Squares of differential operators for a quartic dispersion

(a) On the line, with p = −i d/dx, let H = p⁴ − p² + 6x⁴ + 2x². Enclose E₀, the infimum of ⟨H⟩.
(b) As in (a), with H = p⁴ − p² + 6x⁴ + 3x².
(c) As in (a), with H = p⁴ − p² + 6x⁴ + 6x².

Bounds are rounded outwards (lower ones down, upper ones up). Gaps and percentages come from the rounded numbers as printed.

(a) H is real, so take ψ real. Products are reduced by parts: ∫fψψ′ = −½∫f′ψ², ∫fψ′ψ″ = −½∫f′ψ′² and ∫fψψ″ = ∫(½f″ψ² − fψ′²).

The squares
  ‖ψ″ + ψ‖² = ⟨p⁴ − 2p² + 1⟩
  6‖x²ψ − (1/6)ψ‖² = ⟨6x⁴ − 2x² + 1/6⟩
  ‖ψ′ + 2xψ‖² = ⟨p² + 4x² − 2⟩
add up to ⟨H − 5/6⟩, so E₀ ≥ 5/6 > 0.83.

Mixing xψ′ into the squares does better:
  ‖ψ″ + (39/16)x²ψ + (35/16)xψ′ + (21/16)ψ‖² = ⟨p⁴ − (23/256)px²p − (77/16)p² + (1521/256)x⁴ − (2457/256)x² + 477/128⟩
  (15/256)‖x²ψ + (11/15)xψ′ − (1/5)ψ‖² = ⟨(121/3840)px²p + (15/256)x⁴ − (39/256)x² + 7/640⟩
  (7/120)‖xψ′ + (3/14)ψ‖² = ⟨(7/120)px²p − 11/1120⟩
  (61/16)‖ψ′ + (107/61)xψ‖² = ⟨(61/16)p² + (11449/976)x² − 107/16⟩
  (19/976)‖xψ‖² = ⟨(19/976)x²⟩
These add up to ⟨H − 663/224⟩, so E₀ ≥ 663/224 > 2.95.

The state e^(−5x²/6) has ⟨p⁴⟩ = 25/12, ⟨p²⟩ = 5/6, ⟨x⁴⟩ = 27/100 and ⟨x²⟩ = 3/10, so E₀ ≤ 25/12 − 5/6 + 81/50 + 3/5 = 347/100 = 3.47.

The state (1 − x²/4)e^(−5x²/8) has ⟨p⁴⟩ = 13425/5312, ⟨p²⟩ = 635/664, ⟨x⁴⟩ = 84/415 and ⟨x²⟩ = 22/83, so E₀ ≤ 13425/5312 − 635/664 + 504/415 + 44/83 = 88061/26560 < 3.32.

So 2.95 ≤ E₀ ≤ 3.32, a gap of 11% of the height above the least value of H's Weyl symbol (3.45). Numerically (uncertified) E₀ ≈ 3.196. On the same scale the lower bounds 0.83 and 2.95 miss it by 69% and 7.1%, and the upper bounds 3.47 and 3.32 by 7.9% and 3.6%.

(b) The squares
  ‖ψ″ + ψ‖² = ⟨p⁴ − 2p² + 1⟩
  6‖x²ψ − (2/9)ψ‖² = ⟨6x⁴ − (8/3)x² + 8/27⟩
  ‖ψ′ + (7/3)xψ‖² = ⟨p² + (49/9)x² − 7/3⟩
  (2/9)‖xψ‖² = ⟨(2/9)x²⟩
add up to ⟨H − 28/27⟩, so E₀ ≥ 28/27 > 1.037.

Mixing xψ′ into the squares does better:
  ‖ψ″ + (39/16)x²ψ + (35/16)xψ′ + (11/8)ψ‖² = ⟨p⁴ − (23/256)px²p − (79/16)p² + (1521/256)x⁴ − (2379/256)x² + 481/128⟩
  (15/256)‖x²ψ + (11/15)xψ′ − (2/3)ψ‖² = ⟨(121/3840)px²p + (15/256)x⁴ − (53/256)x² + 7/128⟩
  (7/120)‖xψ′ + (5/14)ψ‖² = ⟨(7/120)px²p − 3/224⟩
  (63/16)‖ψ′ + (16/9)xψ‖² = ⟨(63/16)p² + (112/9)x² − 7⟩
  (1/18)‖xψ‖² = ⟨(1/18)x²⟩
These add up to ⟨H − 717/224⟩, so E₀ ≥ 717/224 > 3.200.

The state e^(−x²) has ⟨p⁴⟩ = 3, ⟨p²⟩ = 1, ⟨x⁴⟩ = 3/16 and ⟨x²⟩ = 1/4, so E₀ ≤ 3 − 1 + 9/8 + 3/4 = 31/8 = 3.875.

The state (1 − x²/4)e^(−5x²/8) has ⟨p⁴⟩ = 13425/5312, ⟨p²⟩ = 635/664, ⟨x⁴⟩ = 84/415 and ⟨x²⟩ = 22/83, so E₀ ≤ 13425/5312 − 635/664 + 504/415 + 66/83 = 95101/26560 < 3.581.

So 3.200 ≤ E₀ ≤ 3.581, a gap of 10% of the height above the least value of H's Weyl symbol (3.73). Numerically (uncertified) E₀ ≈ 3.4835. On the same scale the lower bounds 1.037 and 3.200 miss it by 66% and 7.6%, and the upper bounds 3.875 and 3.581 by 10% and 2.6%.

(c) The squares
  ‖ψ″ + ψ‖² = ⟨p⁴ − 2p² + 1⟩
  6‖x²ψ − (1/4)ψ‖² = ⟨6x⁴ − 3x² + 3/8⟩
  ‖ψ′ + 3xψ‖² = ⟨p² + 9x² − 3⟩
add up to ⟨H − 13/8⟩, so E₀ ≥ 13/8 > 1.62.

Mixing xψ′ into the squares does better:
  ‖ψ″ + (61/25)x²ψ + (11/5)xψ′ + (36/25)ψ‖² = ⟨p⁴ − (1/25)px²p − (127/25)p² + (3721/625)x⁴ − (5673/625)x² + 2366/625⟩
  (29/625)‖x²ψ + (20/29)xψ′ − (21/29)ψ‖² = ⟨(16/725)px²p + (29/625)x⁴ − (102/625)x² + 861/18125⟩
  (13/725)‖xψ′ + (11/13)ψ‖² = ⟨(13/725)px²p − 22/9425⟩
  (102/25)‖ψ′ + (197/102)xψ‖² = ⟨(102/25)p² + (38809/2550)x² − 197/25⟩
  (53/2550)‖xψ‖² = ⟨(53/2550)x²⟩
These add up to ⟨H − 1316/325⟩, so E₀ ≥ 1316/325 > 4.04.

The state e^(−x²) has ⟨p⁴⟩ = 3, ⟨p²⟩ = 1, ⟨x⁴⟩ = 3/16 and ⟨x²⟩ = 1/4, so E₀ ≤ 3 − 1 + 9/8 + 3/2 = 37/8 < 4.63.

The state (1 − x²/4)e^(−5x²/8) has ⟨p⁴⟩ = 13425/5312, ⟨p²⟩ = 635/664, ⟨x⁴⟩ = 84/415 and ⟨x²⟩ = 22/83, so E₀ ≤ 13425/5312 − 635/664 + 504/415 + 132/83 < 4.38.

So 4.04 ≤ E₀ ≤ 4.38, a gap of 7.5% of the height above the least value of H's Weyl symbol (4.56). Numerically (uncertified) E₀ ≈ 4.312. On the same scale the lower bounds 1.62 and 4.04 miss it by 59% and 6.0%, and the upper bounds 4.63 and 4.38 by 7.0% and 1.5%.